A ground-state mean from energy bounds: a compass model in a field on a tree of six sites

Each site has a spin ½ with Pauli matrices X, Y, Z, and a string is a product of these. Enclose ⟨O⟩ in any ground state, for
  (a) H = −4X₁X₂ − 4Z₂Z₃ − X₃X₄ − Z₄Z₅ − Y₄Y₆ − 2Y₁ − Y₂ − Y₃ − Y₄ − Y₅ − Y₆
    O = Y₃
  (b) H = −4Z₁Z₂ − 4X₂X₃ − 3Y₃Y₄ − 4Z₄Z₅ − 4X₄X₆ − Z₁ − Z₂ − Z₃ − Z₄ − 2Z₅ − 2Z₆
    O = X₂X₃ + X₄X₆

Bounds are rounded outwards (lower ones down, upper ones up). Percentages come from the rounded numbers as printed.

(a) For an upper bound, take these blocks side by side (unnormalized, with Z = 1 on ↑):
  −3i|↑↑↑⟩ + 2|↑↓↑⟩ + 4i|↑↓↓⟩ + 4|↓↑↑⟩ + 2i|↓↑↓⟩ − 3|↓↓↓⟩ on sites 1, 2 and 3, with ⟨Y₁⟩ = 24/29, ⟨Y₂⟩ = 12/29, ⟨X₃⟩ = 0, ⟨Y₃⟩ = ⟨X₁X₂⟩ = 16/29, ⟨Z₂Z₃⟩ = 21/29
  3|↑↑↑⟩ + 3i|↑↑↓⟩ + 2i|↑↓↑⟩ − 2|↑↓↓⟩ + 2i|↓↑↑⟩ − 2|↓↑↓⟩ − 3|↓↓↑⟩ − 3i|↓↓↓⟩ on sites 4, 5 and 6, with ⟨X₄⟩ = 0, ⟨Y₄⟩ = ⟨Y₅⟩ = ⟨Y₄Y₆⟩ = 12/13, ⟨Y₆⟩ = 1, ⟨Z₄Z₅⟩ = 5/13
A term's mean is the product of its parts' means in the blocks. This gives ⟨H⟩ = −4·(16/29) − 4·(21/29) − 5/13 − 12/13 − 2·(24/29) − 12/29 − 16/29 − 12/13 − 12/13 − 1 = −4478/377 ≤ −11.8779.

If K = H + λO has ⟨K⟩ ≥ L in every state, then in a ground state λ⟨O⟩ is at least L minus the trial energy.

For λ = 1, K = −4X₁X₂ − 4Z₂Z₃ − X₃X₄ − Z₄Z₅ − Y₄Y₆ − 2Y₁ − Y₂ − Y₄ − Y₅ − Y₆. On any set of mutually anticommuting strings P, Σ⟨P⟩² ≤ 1, because the operator Σ⟨P⟩P has the mean Σ⟨P⟩² and squares to that same number. These inequalities can be added with weights. The weighted sets
  2 × {X₁X₂, Y₁}
  4 × {X₁X₂, Z₂Z₃, Y₂}
  1 × {X₃X₄, Z₄Z₅, Y₄}
  1 × {Z₄Z₅, Y₅}
  1 × {Y₆}
  1 × {X₃X₄, Z₄Z₅, Y₄Y₆}
add up to 6⟨X₁X₂⟩² + 4⟨Z₂Z₃⟩² + 2⟨X₃X₄⟩² + 3⟨Z₄Z₅⟩² + ⟨Y₄Y₆⟩² + 2⟨Y₁⟩² + 4⟨Y₂⟩² + ⟨Y₄⟩² + ⟨Y₅⟩² + ⟨Y₆⟩² ≤ 10. By Cauchy–Schwarz, with each squared coupling divided by its coefficient in that sum,
  ⟨K⟩² ≤ 10·(16/6 + 16/4 + 1/2 + 1/3 + 1 + 4/2 + 1/4 + 1 + 1 + 1) = 275/2,
so ⟨O⟩ ≥ (−√(275/2) + 11.8779) ≥ 0.151.

For λ = −4, K = −4X₁X₂ − 4Z₂Z₃ − X₃X₄ − Z₄Z₅ − Y₄Y₆ − 2Y₁ − Y₂ − 5Y₃ − Y₄ − Y₅ − Y₆. The weighted sets
  3 × {X₁X₂, Y₁}
  2 × {X₁X₂, Z₂Z₃, Y₂}
  6 × {Z₂Z₃, X₃X₄, Y₃}
  1 × {X₃X₄, Z₄Z₅, Y₄}
  1 × {Z₄Z₅, Y₅}
  1 × {Y₆}
  1 × {X₃X₄, Z₄Z₅, Y₄Y₆}
add up to 5⟨X₁X₂⟩² + 8⟨Z₂Z₃⟩² + 8⟨X₃X₄⟩² + 3⟨Z₄Z₅⟩² + ⟨Y₄Y₆⟩² + 3⟨Y₁⟩² + 2⟨Y₂⟩² + 6⟨Y₃⟩² + ⟨Y₄⟩² + ⟨Y₅⟩² + ⟨Y₆⟩² ≤ 15. By Cauchy–Schwarz,
  ⟨K⟩² ≤ 15·(16/5 + 16/8 + 1/8 + 1/3 + 1 + 4/3 + 1/2 + 25/6 + 1 + 1 + 1) = 1879/8,
so ⟨O⟩ ≤ (√(1879/8) − 11.8779)/4 ≤ 0.862.

Hence 0.151 ≤ ⟨O⟩ ≤ 0.862, which is 36% of [−1, 1]. Numerically (uncertified) ⟨O⟩ ≈ 0.562.

(b) For an upper bound, start from the state with Z₁ = Z₂ = Z₃ = Z₄ = Z₅ = Z₆ = 1. With c = cos θ and s = sin θ, U = exp(iθG/2) has U†PU = cP + i·sPG if P anticommutes with G. Apply U in turn for
  G = X₂Y₃, c₁ = 4/5, s₁ = −3/5
  G = X₄Y₆, c₂ = 15/17, s₂ = −8/17
  G = Y₃X₄, c₃ = 24/25, s₃ = 7/25
Only products of the fixed strings have nonzero means in the starting state, so ⟨Z₁Z₂⟩ = ⟨Z₂⟩ = c₁ = 4/5, ⟨X₂X₃⟩ = −s₁c₃ = 72/125, ⟨Y₃Y₄⟩ = c₂s₃ = 21/85, ⟨Z₄Z₅⟩ = ⟨Z₄⟩ = c₂c₃ = 72/85, ⟨X₄X₆⟩ = −s₂ = 8/17, ⟨Z₁⟩ = ⟨Z₅⟩ = 1, ⟨Z₃⟩ = c₁c₃ = 96/125, ⟨Z₆⟩ = c₂ = 15/17. This gives ⟨H⟩ = −4·(4/5) − 4·(72/125) − 3·(21/85) − 4·(72/85) − 4·(8/17) − 1 − 4/5 − 96/125 − 72/85 − 2 − 2·(15/17) ≤ −18.6955.

For λ = 3/2, K = −4Z₁Z₂ − (5/2)X₂X₃ − 3Y₃Y₄ − 4Z₄Z₅ − (5/2)X₄X₆ − Z₁ − Z₂ − Z₃ − Z₄ − 2Z₅ − 2Z₆. The weighted sets
  1 × {Z₁}
  4 × {Z₁Z₂, X₂X₃}
  1 × {X₂X₃, Z₂}
  1 × {X₂X₃, Y₃Y₄, Z₃}
  2 × {Z₅}
  4 × {Y₃Y₄, Z₄Z₅, X₄X₆}
  1 × {Y₃Y₄, X₄X₆, Z₄}
  2 × {X₄X₆, Z₆}
add up to 4⟨Z₁Z₂⟩² + 6⟨X₂X₃⟩² + 6⟨Y₃Y₄⟩² + 4⟨Z₄Z₅⟩² + 7⟨X₄X₆⟩² + ⟨Z₁⟩² + ⟨Z₂⟩² + ⟨Z₃⟩² + ⟨Z₄⟩² + 2⟨Z₅⟩² + 2⟨Z₆⟩² ≤ 16. By Cauchy–Schwarz,
  ⟨K⟩² ≤ 16·(16/4 + (25/4)/6 + 9/6 + 16/4 + (25/4)/7 + 1 + 1 + 1 + 1 + 4/2 + 4/2) = 6530/21,
so ⟨O⟩ ≥ (−√(6530/21) + 18.6955)/(3/2) ≥ 0.707.

For λ = −3/2, K = −4Z₁Z₂ − (11/2)X₂X₃ − 3Y₃Y₄ − 4Z₄Z₅ − (11/2)X₄X₆ − Z₁ − Z₂ − Z₃ − Z₄ − 2Z₅ − 2Z₆. The weighted sets
  2 × {Z₁}
  11 × {Z₁Z₂, X₂X₃}
  3 × {X₂X₃, Z₂}
  3 × {X₂X₃, Y₃Y₄, Z₃}
  4 × {Z₅}
  11 × {Y₃Y₄, Z₄Z₅, X₄X₆}
  3 × {Y₃Y₄, X₄X₆, Z₄}
  5 × {X₄X₆, Z₆}
add up to 11⟨Z₁Z₂⟩² + 17⟨X₂X₃⟩² + 17⟨Y₃Y₄⟩² + 11⟨Z₄Z₅⟩² + 19⟨X₄X₆⟩² + 2⟨Z₁⟩² + 3⟨Z₂⟩² + 3⟨Z₃⟩² + 3⟨Z₄⟩² + 4⟨Z₅⟩² + 5⟨Z₆⟩² ≤ 42. By Cauchy–Schwarz,
  ⟨K⟩² ≤ 42·(16/11 + (121/4)/17 + 9/17 + 16/11 + (121/4)/19 + 1/2 + 1/3 + 1/3 + 1/3 + 4/4 + 4/5) = 7543389/17765,
so ⟨O⟩ ≤ (√(7543389/17765) − 18.6955)/(3/2) ≤ 1.274.

Hence 0.707 ≤ ⟨O⟩ ≤ 1.274, which is 14% of [−2, 2]. Numerically ⟨O⟩ ≈ 0.986.